# A lower bound from separate bonds, with squares for the couplings between them: 5 electrons in 5 orbitals of the radical [SiH2]NC1=NN1 with its Si–N2–C–N4 dihedral at 150°

The radical CH₄N₃Si (SMILES [SiH2]NC1=NN1, with its heavy atoms numbered from the left), turned about its N2–C bond so that the dihedral Si–N2–C–N4 is 150° (from 178°). Bond lengths in Å: Si–N2 1.76; N2–C 1.32. We keep 5 electrons in 5 atom-centred combinations of ROHF/6-31G* orbitals of the doublet, and freeze the other 40. They are 1 = sp(N2→C), 2 = sp(C→N2), 3 = sp(Si→N2), 4 = sp(N2→Si), 5 = sp(Si). Only the Coulomb integrals (pp|qq) and the larger exchange integrals (pq|pq) are kept, and the mean field of the others is included in h. Off-diagonal elements of h that are smaller than 20 millihartree are dropped.

H = Σ h_pq E_pq + ½ Σ (pq|rs) (E_pq E_rs − δ_qr E_ps), where E_pq = a†_p↑ a_q↑ + a†_p↓ a_q↓. It is defined by these rounded integrals, in units of 10 millihartree, with h_pq = h_qp and (pq|rs) = (qp|rs) = (rs|pq). Any others are zero.
h11 = −268, h22 = −198, h33 = −157, h44 = −274, h55 = −135, h12 = −63, h13 = −3, h14 = −13, h15 = 2, h23 = −11, h24 = −6, h34 = −32, h35 = −4
(11|11) = 99, (11|22) = 59, (11|33) = 31, (11|44) = 69, (11|55) = 23, (22|22) = 85, (22|33) = 24, (22|44) = 40, (22|55) = 19, (33|33) = 43, (33|44) = 40, (33|55) = 34, (44|44) = 86, (44|55) = 27, (55|55) = 41
(14|14) = 5, (35|35) = 3

Proved bounds are rounded outwards, the gaps between them come from the printed numbers, and a number after “at most” is rounded up. Means, estimates and other approximate numbers below are rounded one at a time, so a list of them can miss its exact total in the last digit, and one that shows as zero may just be small. The bounds and gains that are used to compare choices come from unrounded coefficients, so a proof with rounded ones can differ from them. Choices that are combined are tuned again together, so their gains do not simply add.

The aim is to bound the lowest energy E of 5 electrons from below, while solving nothing larger than two orbitals. Write E12 for E_pq with p = 1 and q = 2, n1 = E11, T12 = E12 + E21, d1 = n1 (n1 − 1)/2 for double occupation, and |X|² = X†X.

An exchange integral K = (pq|pq) contributes −½ K n_p n_q − 2K S_p·S_q + K P_pq to H, where S_p is the spin in orbital p and P_pq = (E_pq² + E_qp²)/2 moves a pair. Between fragments, count its first term as part of the Coulomb repulsion.

## Choosing the fragments

Keep together pairs of orbitals that form bonds in the Hartree–Fock state, and give each fragment the number of electrons that it has there, rounded:
A: orbitals 1 and 2, joined by h12 = −63, with two electrons
B: orbitals 3 and 4, joined by h34 = −32, with two electrons
C: orbital 5, with one electron
Solving each bond in the mean field of the rest gives occupations near m = (1.1, 0.9, 0.5, 1.5, 1). The potential that these put on each orbital from the other fragments is (138.25, 91, 88.2, 136.15, 99.15). Measure each fragment's excess of electrons Q, and each bond's dipole D, from them:
QA = n1 + n2 − 2, QB = n3 + n4 − 2, QC = n5 − 1
DA = (n1 − n2)/2 − 0.1, DB = (n3 − n4)/2 + 0.5

Then, with the mean field's double counting as the constant,
H = −290.725 + HA + HB + HC + W − 3 T13 − 13 T14 + 2 T15 − 11 T23 − 6 T24 − 4 T35 − 10 S1·S4 + 5 P14 − 6 S3·S5 + 3 P35
HA = −129.75 n1 − 107 n2 + 99 d1 + 85 d2 + 59 n1 n2 − 63 T12
HB = −68.8 n3 − 137.85 n4 + 43 d3 + 86 d4 + 40 n3 n4 − 32 T34
HC = −35.85 n5 + 41 d5
W = 40.375 QA QB + 21 QA QC − 25.75 QA DB + 29.75 QB QC + 16.75 QB DA + 4 QC DA + 5.5 QC DB − 19.5 DA DB

## A trial state

Each bond's lowest singlet comes from a 3 × 3 matrix. With the electrons created in the order of their orbitals, up before down, the fragments' states are close to
φA = 49|20⟩ + 50|↑↓⟩ − 50|↓↑⟩ + 39|02⟩, with ⟨HA⟩ ≈ −289.07 and ⟨DA²⟩ ≈ 0.43
φB = 15|20⟩ + 32|↑↓⟩ − 32|↓↑⟩ + 50|02⟩, with ⟨HB⟩ ≈ −231.11 and ⟨DB²⟩ ≈ 0.34
φC = |↑⟩, with ⟨HC⟩ ≈ −35.85
From the unrounded means, their product Φ has an energy of about −846.76. Mixing in a little of what the couplings do to it, in amounts that are tuned numerically with the whole of H, gives
ψ = (1 + 0.08 DA DB + 0.03 E14 − 0.02 E15 + 0.01 E24 + 0.01 E25 + 0.01 E31 + 0.02 E32 + 0.09 E35 − 0.03 E45 − 0.02 E51 + 0.03 E53 + 0.02 E54) Φ
and summing exactly over its determinants shows that E ≤ −847.49.

## A first bound

Each T lies between −2 and 2, so the hops between fragments contribute at least −78. Each P_pq − 2 S_p·S_q is at least −1, as its two parts act on different occupations, so the exchange contributes at least −8. W has only cross terms, and since 2xy ≥ −x² − y², it becomes a sum of squares once enough of each Q² and D² is added. What is added is subtracted from that fragment's Hamiltonian. The amounts are tuned numerically. A Q² costs nothing so long as the fragment still prefers its own number of electrons, but a D² costs its mean value, so the tuning keeps those small.

Completing squares exactly, with the last Q eliminated, confirms that
W + 64.5 QA² + 35.6 QB² + 0.1 QC² + 12.2 DA² + 15.1 DB² ≥ 0.
Subtract from each fragment's Hamiltonian all the terms that were added for it to complete squares, and also μQ, with μ = −18, which changes nothing as the Q add up to zero. Its lowest levels with each number of electrons, rounded down, are then these.

| fragment | 0 | 1 | 2 | 3 | 4 |
| --- | --- | --- | --- | --- | --- |
| A | −294.13 | −267.87 | −294.50 | −257.88 | −275.63 |
| B | −182.18 | −206.33 | −236.73 | −223.09 | −234.48 |
| C | −18.10 | −35.85 | −12.80 | none | none |

Adding the lowest of each gives E ≥ −290.725 − 78 − 8 − 294.5 − 236.73 − 35.85 = −943.805.

The lower bound is at most 96.32 below the upper bound. Evaluating each nonnegative part in ψ shows where that slack lies.

| part | slack |
| --- | --- |
| the bound on the hops | 76.97 |
| the bound on the exchange | 8.01 |
| the quadratic form | 10.11 |
| fragment A, above its lowest level | 0.36 |
| fragment B, above its lowest level | 0.67 |
| fragment C, above its lowest level | 0.19 |
| rounding of the total and of the rows above | 0.01 |

## What to improve

The couplings lower the energy from Φ to ψ by only about 0.73, as they act at second order, while this bound pays for them at first order. The cure is to use squares whose large part gives zero on Φ.

For the hops, it may help to use each bond's bonding and antibonding orbitals, which are nearly full and nearly empty unless the bond is stretched. Name them after the bond, with a star for antibonding. Before normalizing, simple ones are
A = (1, 1) and A* = (1, −1) on orbitals 1 and 2, with ⟨nA*⟩ ≈ 0.01 in φA
B = (1, 2) and B* = (2, −1) on orbitals 3 and 4, with ⟨nB*⟩ ≈ 0.02 in φB
Between the normalized orbitals, the hops are
−(52/√10) T(A, B) − (9/√10) T(A, B*) − (6/√10) T(A*, B) + (23/√10) T(A*, B*) + (2/√2) T(A, 5) + (2/√2) T(A*, 5) − (4/√5) T(B, 5) − (8/√5) T(B*, 5)

With the best coefficients, better squares would gain this much (computed, not proved).

| better squares for | gain |
| --- | --- |
| the hops as they stand | 28.81 |
| the hops in terms of bonding and antibonding orbitals | 68.42 |
| the exchange | 7.00 |
| the dipoles | 10.22 |

Combined with the exchange and the dipoles, the two ways of treating the hops would gain about 46.87 and 85.55 in all, when tuned together. Treat the hops in terms of bonding and antibonding orbitals, the exchange and the dipoles.

Besides rounding, two things can make a proof fall short: its tuning leaves safety margins, and it doesn't split a coupling between two fragments if either unrounded part would be under a fifth of it.

## Squares for the hops that Pauli's principle blocks

A hop τ T between two nearly full orbitals p and q can hardly act. Summing over spin, |α a_p† − τ a_q†|²/α = τ T_pq + α (2 − n_p) + (τ²/α)(2 − n_q), in which both new terms nearly vanish on Φ. Between two nearly empty orbitals, use |α a_p + τ a_q|²/α in the same way. With α tuned, and rounding up,
−(52/√10) T(A, B) + 19.7(2 − nA) + 13.73(2 − nB) ≥ 0
(23/√10) T(A*, B*) + 12.2 nA* + 4.34 nB* ≥ 0

## Squares for the charge transfer

Let [Q > 0] and [Q < 0] project on too many and too few electrons in the fragment of orbital p. Removing an electron from p either starts from Q > 0 or ends at Q < 0, so, summing over spin,
|α a_p [Q > 0] + τ a_q|²/α + |α′ a_p† [Q < 0] − τ a_q†|²/α′ = τ T_pq + α n_p [Q > 0] + (τ²/α) n_q + α′ (2 − n_p) [Q < 0] + (τ²/α′)(2 − n_q).
The terms with α and α′ act only on ionized fragments, whose levels have room to come down. A hop's coefficient can be split into a part τ for each of its ends, to use the room in both fragments. With tuned values, and rounding up,
−(9/√10) T(A, B*) + 5.2 nA [QA > 0] + 1.56 nB* + 13(2 − nA) [QA < 0] + 0.63(2 − nB*) ≥ 0
−(6/√10) T(A*, B) + 14 nA* [QA > 0] + 0.26 nB + 2.11(2 − nA*) [QA < 0] + 1.71(2 − nB) ≥ 0
(2/√2) T(A, 5) + 5.5 nA [QA > 0] + 0.37 n5 + 4.9(2 − nA) [QA < 0] + 0.41(2 − n5) ≥ 0
(2/√2) T(A*, 5) + 7.8 nA* [QA > 0] + 0.26 n5 + 3.9(2 − nA*) [QA < 0] + 0.52(2 − n5) ≥ 0
−(4/√5) T(B, 5) + 6 n5 [QC > 0] + 0.54 nB + 1.72(2 − n5) [QC < 0] + 1.87(2 − nB) ≥ 0
−(6/√5) T(B*, 5) + 7.8 nB* [QB > 0] + 0.93 n5 + 10(2 − nB*) [QB < 0] + 0.72(2 − n5) ≥ 0
−(2/√5) T(B*, 5) + n5 [QC > 0] + 0.8 nB* + 2.8(2 − n5) [QC < 0] + 0.29(2 − nB*) ≥ 0

## Squares for the exchange

The spin S_p of one orbital in a bond turns the bond's singlet into its triplet. So does the anti-Hermitian spin current S_pq − S_qp, where S_pq = ½ a_p† σ a_q with σ the Pauli matrices. A combination Y of the two annihilates the singlet if, apart from its sign, the current's coefficient is the covalent amplitude divided by the sum of the ionic ones. Rounding that gives
Y1 = S1 − 0.57(S12 − S21)
Y3 = S3 − 0.49(S34 − S43)

For a spin S_r in another fragment, summing over components, |α Y_p + ½ τ S_r|²/α = τ S_p·S_r + α |Y_p|² + (τ²/4α) S_r², and α can grow until an excited level of p's fragment comes down to its ground state. With tuned values, and rounding up,
−10 S1·S4 + 16.2|Y1|² + 1.55 S4² ≥ 0
−6 S3·S5 + 13|Y3|² + 0.7 S5² ≥ 0

Removing a pair from orbital p, with b_p = a_p↓ a_p↑, either starts from Q > 0 in its fragment or ends at Q < −1. With brackets for the projectors on these, and e_p = 1 − n_p + d_p for an empty orbital, the squares |α b_p [Q > 0] + τ b_q|²/α + |α′ b_p† [Q < −1] + τ b_q†|²/α′ give, after rounding up,
5 P14 + 19 d1 [QA > 0] + 1.32 d4 + 40 e1 [QA < −1] + 0.63 e4 ≥ 0
3 P35 + 3.26 d3 [QB > 0] + 2.77 d5 + 34 e3 [QB < −1] + 0.27 e5 ≥ 0

## Squares for the dispersion

Give half of each product of two dipoles to each of its bonds. The terms of W with a dipole are then Σ D V, where the fields are
VA = 16.75 QB + 4 QC − 9.75 DB
VB = −25.75 QA + 5.5 QC − 9.75 DA
D doesn't vanish on a bond's state φ, but the anti-Hermitian current E_pq − E_qp excites φ in nearly the same way. So R = D + y (E_pq − E_qp) nearly annihilates it, when y minimizes the length of Rφ:
RA = DA − 0.44(E12 − E21), with ⟨|RA|²⟩ ≈ 0.000 in φA
RB = DB − 0.39(E34 − E43), with ⟨|RB|²⟩ ≈ 0.004 in φB
The current drops out of the cross term of the square w |R + V/2w|² = w |R|² + D V + V²/4w, because it commutes with V. That replaces D V by −V²/4w, a polarization energy, and subtracts w |R|² from the bond's Hamiltonian. So w can grow until that brings one of the bond's other levels down to φ. Tuning all the coefficients together gives w = 46.6 for A and w = 23.3 for B. What is left of W is its terms with two Q, which we call W′.

## The improved bound

Completing squares exactly, with the last Q eliminated, confirms that
W′ − VA²/186.4 − VB²/93.2 + 30.6 QA² + 24.8 QB² + 7.6 QC² + 2.8 DA² + DB² ≥ 0.
Subtract from each fragment's Hamiltonian all the terms that were added for it to complete squares, and also μQ, with μ = −19, which changes nothing as the Q add up to zero. Its lowest levels with each number of electrons, rounded down, are then these.

| fragment | 0 | 1 | 2 | 3 | 4 |
| --- | --- | --- | --- | --- | --- |
| A | −288.12 | −289.92 | −290.91 | −289.38 | −246.80 |
| B | −234.37 | −236.34 | −237.43 | −236.91 | −226.76 |
| C | −39.21 | −39.59 | −39.19 | none | none |

Adding the lowest of each gives E ≥ −290.725 − 290.91 − 237.43 − 39.59 = −858.655.

The lower bound is at most 11.17 below the upper bound. Evaluating each nonnegative part in ψ shows where that slack lies.

| part | slack |
| --- | --- |
| the squares for T(A, B) | 0.66 |
| the squares for T(A, B*) | 1.10 |
| the squares for T(A*, B) | 0.48 |
| the squares for T(A*, B*) | 0.32 |
| the squares for T(A, 5) | 0.75 |
| the squares for T(A*, 5) | 0.73 |
| the squares for T(B, 5) | 1.06 |
| the squares for T(B*, 5) | 1.72 |
| the squares for S1·S4 | 0.50 |
| the squares for P14 | 0.73 |
| the squares for S3·S5 | 0.57 |
| the squares for P35 | 0.02 |
| the square with RA | 0.04 |
| the square with RB | 0.35 |
| the quadratic form | 0.96 |
| fragment A, above its lowest level | 0.21 |
| fragment B, above its lowest level | 0.92 |
| fragment C, above its lowest level | 0.01 |
| rounding of the total and of the rows above | 0.04 |

## Result

So, rounding outwards, −858.66 ≤ E ≤ −847.49 is proved for this Hamiltonian. The window is 11.17 wide (about 112 millihartree). Diagonalizing in floating point gives E ≈ −847.60, which isn't part of the proof.